Bounding H² instead of H: the Majorana–Hubbard model on a graph of six sites and seven bonds

The γᵢ are Hermitian, with γᵢγⱼ + γⱼγᵢ = 2δᵢⱼ, and act on 8 states, of both fermion parities. A string is a Hermitian product such as iγ₁γ₂, and squares to 1. Enclose the lowest eigenvalue E₀ of
  (a) H = −2iγ₁γ₂ − iγ₂γ₃ + 2iγ₃γ₄ + 2iγ₃γ₅ − 2iγ₃γ₆ + 2iγ₄γ₆ + 2iγ₅γ₆ − γ₁γ₂γ₃γ₆
  (b) H = 3iγ₁γ₂ + 3iγ₂γ₃ + 2iγ₃γ₄ + 2iγ₃γ₅ + 2iγ₃γ₆ + 2iγ₄γ₆ + 2iγ₅γ₆ + 2γ₂γ₃γ₄γ₆

Bounds are rounded outwards (lower ones down, upper ones up). Percentages come from the rounded numbers as printed.

(a) A sum Σ aP of mutually anticommuting strings squares to Σ a², so it is at least −√(Σ a²). Splitting the terms into such groups,
  −iγ₂γ₃ + 2iγ₃γ₄ + 2iγ₃γ₅ − 2iγ₃γ₆ ≥ −√(1 + 4 + 4 + 4) = −√13
  −γ₁γ₂γ₃γ₆ + 2iγ₄γ₆ + 2iγ₅γ₆ ≥ −√(1 + 4 + 4) = −3
  −2iγ₁γ₂ ≥ −2
and E₀ ≥ −5 − √13 ≥ −8.6056.

In H², only commuting pairs leave cross terms:
  2(−2iγ₁γ₂)(2iγ₃γ₄) = 8γ₁γ₂γ₃γ₄
  2(−2iγ₁γ₂)(2iγ₃γ₅) = 8γ₁γ₂γ₃γ₅
  2(−2iγ₁γ₂)(−2iγ₃γ₆) = −8γ₁γ₂γ₃γ₆
  2(−2iγ₁γ₂)(2iγ₄γ₆) = 8γ₁γ₂γ₄γ₆
  2(−2iγ₁γ₂)(2iγ₅γ₆) = 8γ₁γ₂γ₅γ₆
  2(−2iγ₁γ₂)(−γ₁γ₂γ₃γ₆) = −4iγ₃γ₆
  2(−iγ₂γ₃)(2iγ₄γ₆) = 4γ₂γ₃γ₄γ₆
  2(−iγ₂γ₃)(2iγ₅γ₆) = 4γ₂γ₃γ₅γ₆
  2(−iγ₂γ₃)(−γ₁γ₂γ₃γ₆) = −2iγ₁γ₆
  2(2iγ₃γ₄)(2iγ₅γ₆) = −8γ₃γ₄γ₅γ₆
  2(2iγ₃γ₅)(2iγ₄γ₆) = 8γ₃γ₄γ₅γ₆
  2(−2iγ₃γ₆)(−γ₁γ₂γ₃γ₆) = −4iγ₁γ₂
So H² = 26 + 8γ₁γ₂γ₃γ₄ + 8γ₁γ₂γ₃γ₅ − 8γ₁γ₂γ₃γ₆ + 8γ₁γ₂γ₄γ₆ + 8γ₁γ₂γ₅γ₆ − 4iγ₃γ₆ + 4γ₂γ₃γ₄γ₆ + 4γ₂γ₃γ₅γ₆ − 2iγ₁γ₆ − 4iγ₁γ₂. Shifting H cancels iγ₃γ₆ and iγ₁γ₂: (H − 1)² = 27 + 8γ₁γ₂γ₃γ₄ + 8γ₁γ₂γ₃γ₅ − 6γ₁γ₂γ₃γ₆ + 8γ₁γ₂γ₄γ₆ + 8γ₁γ₂γ₅γ₆ + 4γ₂γ₃γ₄γ₆ + 4γ₂γ₃γ₅γ₆ − 2iγ₁γ₆ + 2iγ₂γ₃ − 4iγ₄γ₆ − 4iγ₃γ₄ − 4iγ₅γ₆ − 4iγ₃γ₅.

Grouping again,
  2iγ₂γ₃ − 4iγ₃γ₄ − 4iγ₃γ₅ ≤ √(4 + 16 + 16) = 6
  8γ₁γ₂γ₃γ₄ − 6γ₁γ₂γ₃γ₆ + 8γ₁γ₂γ₄γ₆ + 4γ₂γ₃γ₄γ₆ ≤ √(64 + 36 + 64 + 16) = 6√5
  8γ₁γ₂γ₃γ₅ + 8γ₁γ₂γ₅γ₆ + 4γ₂γ₃γ₅γ₆ ≤ √(64 + 64 + 16) = 12
  −2iγ₁γ₆ − 4iγ₄γ₆ − 4iγ₅γ₆ ≤ √(4 + 16 + 16) = 6
Thus (H − 1)² ≤ 51 + 6√5 and E₀ ≥ −7.026.

For an upper bound, start from the state with iγ₁γ₂ = 1, iγ₃γ₄ = iγ₅γ₆ = −1. With c = cos θ and s = sin θ, U = exp(iθG/2) has U†PU = cP + i·sPG if P anticommutes with G. Apply U in turn for
  G = iγ₄γ₆, c₁ = 24/25, s₁ = −7/25
  G = iγ₂γ₄, c₂ = 24/25, s₂ = −7/25
Only products of the fixed strings have nonzero means in the starting state, so ⟨iγ₁γ₂⟩ = c₂ = 24/25, ⟨iγ₂γ₃⟩ = −c₁s₂ = 168/625, ⟨iγ₃γ₄⟩ = −c₁c₂ = −576/625, ⟨iγ₃γ₅⟩ = ⟨iγ₄γ₆⟩ = 0, ⟨iγ₃γ₆⟩ = −s₁ = 7/25, ⟨iγ₅γ₆⟩ = −c₁ = −24/25, ⟨γ₁γ₂γ₃γ₆⟩ = s₁c₂ = −168/625. This gives ⟨H⟩ = −2·(24/25) − 168/625 + 2·(−576/625) − 2·(7/25) + 2·(−24/25) + 168/625 = −6.2432.

Hence −7.026 ≤ E₀ ≤ −6.2432, a gap of 13% of the trial energy's depth below the spectrum's mean (at 0). Numerically (uncertified) E₀ ≈ −6.2973, so the lower bound has 93% of the slack.

(b) Grouping the terms,
  3iγ₁γ₂ + 2γ₂γ₃γ₄γ₆ ≥ −√(9 + 4) = −√13
  3iγ₂γ₃ + 2iγ₃γ₄ + 2iγ₃γ₅ + 2iγ₃γ₆ ≥ −√(9 + 4 + 4 + 4) = −√21
  2iγ₄γ₆ + 2iγ₅γ₆ ≥ −√(4 + 4) = −2√2
and E₀ ≥ −2√2 − √13 − √21 ≥ −11.0166.

The cross terms are
  2(3iγ₁γ₂)(2iγ₃γ₄) = −12γ₁γ₂γ₃γ₄
  2(3iγ₁γ₂)(2iγ₃γ₅) = −12γ₁γ₂γ₃γ₅
  2(3iγ₁γ₂)(2iγ₃γ₆) = −12γ₁γ₂γ₃γ₆
  2(3iγ₁γ₂)(2iγ₄γ₆) = −12γ₁γ₂γ₄γ₆
  2(3iγ₁γ₂)(2iγ₅γ₆) = −12γ₁γ₂γ₅γ₆
  2(3iγ₂γ₃)(2iγ₄γ₆) = −12γ₂γ₃γ₄γ₆
  2(3iγ₂γ₃)(2iγ₅γ₆) = −12γ₂γ₃γ₅γ₆
  2(3iγ₂γ₃)(2γ₂γ₃γ₄γ₆) = −12iγ₄γ₆
  2(2iγ₃γ₄)(2iγ₅γ₆) = −8γ₃γ₄γ₅γ₆
  2(2iγ₃γ₄)(2γ₂γ₃γ₄γ₆) = −8iγ₂γ₆
  2(2iγ₃γ₅)(2iγ₄γ₆) = 8γ₃γ₄γ₅γ₆
  2(2iγ₃γ₆)(2γ₂γ₃γ₄γ₆) = 8iγ₂γ₄
  2(2iγ₄γ₆)(2γ₂γ₃γ₄γ₆) = −8iγ₂γ₃
So H² = 42 − 12γ₁γ₂γ₃γ₄ − 12γ₁γ₂γ₃γ₅ − 12γ₁γ₂γ₃γ₆ − 12γ₁γ₂γ₄γ₆ − 12γ₁γ₂γ₅γ₆ + 8iγ₂γ₄ − 8iγ₂γ₆ − 12γ₂γ₃γ₄γ₆ − 12γ₂γ₃γ₅γ₆ − 12iγ₄γ₆ − 8iγ₂γ₃.

Grouping again,
  8iγ₂γ₄ − 12γ₁γ₂γ₃γ₅ − 12γ₁γ₂γ₃γ₆ − 12γ₁γ₂γ₅γ₆ − 12γ₂γ₃γ₅γ₆ ≤ √(64 + 144 + 144 + 144 + 144) = 8√10
  −12γ₁γ₂γ₃γ₄ − 12γ₁γ₂γ₄γ₆ − 12γ₂γ₃γ₄γ₆ ≤ √(144 + 144 + 144) = 12√3
  −8iγ₂γ₆ − 12iγ₄γ₆ ≤ √(64 + 144) = 4√13
  −8iγ₂γ₃ ≤ 8
Thus H² ≤ 50 + 12√3 + 8√10 + 4√13 and E₀ ≥ −10.5122.

For an upper bound, start from the state with iγ₁γ₂ = iγ₃γ₅ = iγ₄γ₆ = −1. Apply U in turn for
  G = iγ₂γ₅, c₁ = 21/29, s₁ = 20/29
  G = iγ₃γ₄, c₂ = 12/13, s₂ = −5/13
Then ⟨iγ₁γ₂⟩ = −c₁ = −21/29, ⟨iγ₂γ₃⟩ = −s₁c₂ = −240/377, ⟨iγ₃γ₄⟩ = ⟨iγ₅γ₆⟩ = 0, ⟨iγ₃γ₅⟩ = −c₁c₂ = −252/377, ⟨iγ₃γ₆⟩ = s₂ = −5/13, ⟨iγ₄γ₆⟩ = −c₂ = −12/13, ⟨γ₂γ₃γ₄γ₆⟩ = −s₁ = −20/29. This gives ⟨H⟩ = 3·(−21/29) + 3·(−240/377) + 2·(−252/377) + 2·(−5/13) + 2·(−12/13) + 2·(−20/29) = −273/29 ≤ −9.4137.

Hence −10.5122 ≤ E₀ ≤ −9.4137, a gap of 12% of the trial energy's depth below the spectrum's mean (at 0). Numerically E₀ ≈ −9.6204, so the lower bound has 81% of the slack.